Delsarte–Yudin bounds for 8 axes on ℝP² with the frame potential (1 − r²)^(3/2)

N = 8 undirected axes in ℝ³ act as classical particles. Two at an angle θ have the distance r = sin θ. The energy E sums (1 − r²)^(3/2) over all 28 pairs, and E₀ is its minimum. Particles may coincide.

Bounds are rounded outwards (lower ones down, upper ones up). Gaps and the slack on the trial come from the printed bounds, and shares of the slack are rounded so that they add up.

With t = cos²θ, a pair has f(t) = t^(3/2). The zonal polynomials of ℝP² are P₁ = (3t − 1)/2, P₂ = (35t² − 30t + 3)/8, P₃ = (231t³ − 315t² + 105t − 5)/16, P₄ = (6435t⁴ − 12012t³ + 6930t² − 1260t + 35)/128, P₅ = (46189t⁵ − 109395t⁴ + 90090t³ − 30030t² + 3465t − 63)/256, … By the addition theorem, each structure factor S_k = 1 + (1/4) Σ_pairs P_k(t) is a sum of squares. For h = Σ c_k P_k,
E = 32 c₀ − 4 h(1) + Σ_pairs (f − h) + 4 Σ_(k≥1) c_k S_k,
so E₀ ≥ 32 c₀ − 4 h(1) if h ≤ f and c₁, c₂, … ≥ 0. Numerically f = 0.250 + 0.625 P₁ + 0.141 P₂ − 0.0203 P₃ + 0.00664 P₄ − 0.00293 P₅ + 0.00153 P₆ + … The negative P₃ term rules out h = f.

Linear programs find h, and interval arithmetic proves h ≤ f. The dual optimum (uncertified) gives a particle w partners at each contact point t, and its first negative S_k shows the least degree worth trying next.
degree | t (w) with w ≥ 0.01 | f(t) | lower bound | next S_k ≤ −0.002 (k ≤ 30) | seconds
1 | 0.238 (7) | 0.116 | 3.253 | S₂ = −0.89 | 0.06
2 | 0.2 (6.7), 1 (0.33) | 0.089, 1 | 3.718 | – | 0.07

The best of 300 descents has, numerically, the point group D4h and 2 kinds of site (4 + 4). Its pairs lie at t = 0 (×2), 0.068 (×8), 0.078 (×2), 0.292 (×8), 0.386 (×2), 0.409 (×4), 0.614 (×2), where f = 0, 0.01780, 0.02186, 0.1578, 0.2401, 0.2619, 0.4808 (at the unrounded t). Its S_k start 0.0032, 0.051, 1.5, 1.2, 0.86, 0.66. Its verified energy gives 3.718 ≤ E₀ ≤ 3.938. Random positions average 7.000, so the correlation energy (the amount that the upper bound saves) is 3.062. Relative to the correlation energy, the gap is 22% at degree 1 and 7.2% at 2.

A short certificate is exactly
h = 0.2409 + 0.625 P₁ + 0.134 P₂,
with h ≤ f proved on 9 subintervals. It has h(1) = 0.9999 against f(1) = 1, so E₀ ≥ 3.709. Its slack on the trial is 0.229. From unrounded values, the S_k supply 15.4% of that, including S₁ (3.5%) and S₂ (11.9%). The table shares out the rest, assigning the trial's pairs to the nearest local minimum of f − h.
t | P₁, P₂ | f | h | pairs | share of slack
0.197 | −0.205, −0.194 | 0.0874 | 0.0871 | 26 | 72.0%
1 | 1, 1 | 1.0000 | 0.9999 | 2 | 12.6%

The same h gives E₀ ≥ 0.12045N² − 0.49995N for every N.
N | lower | upper
6 | 1.33650 | 1.34165
7 | 2.402 | 2.529
8 | 3.709 | 3.938
9 | 5.256 | 5.533
10 | 7.045 | 7.323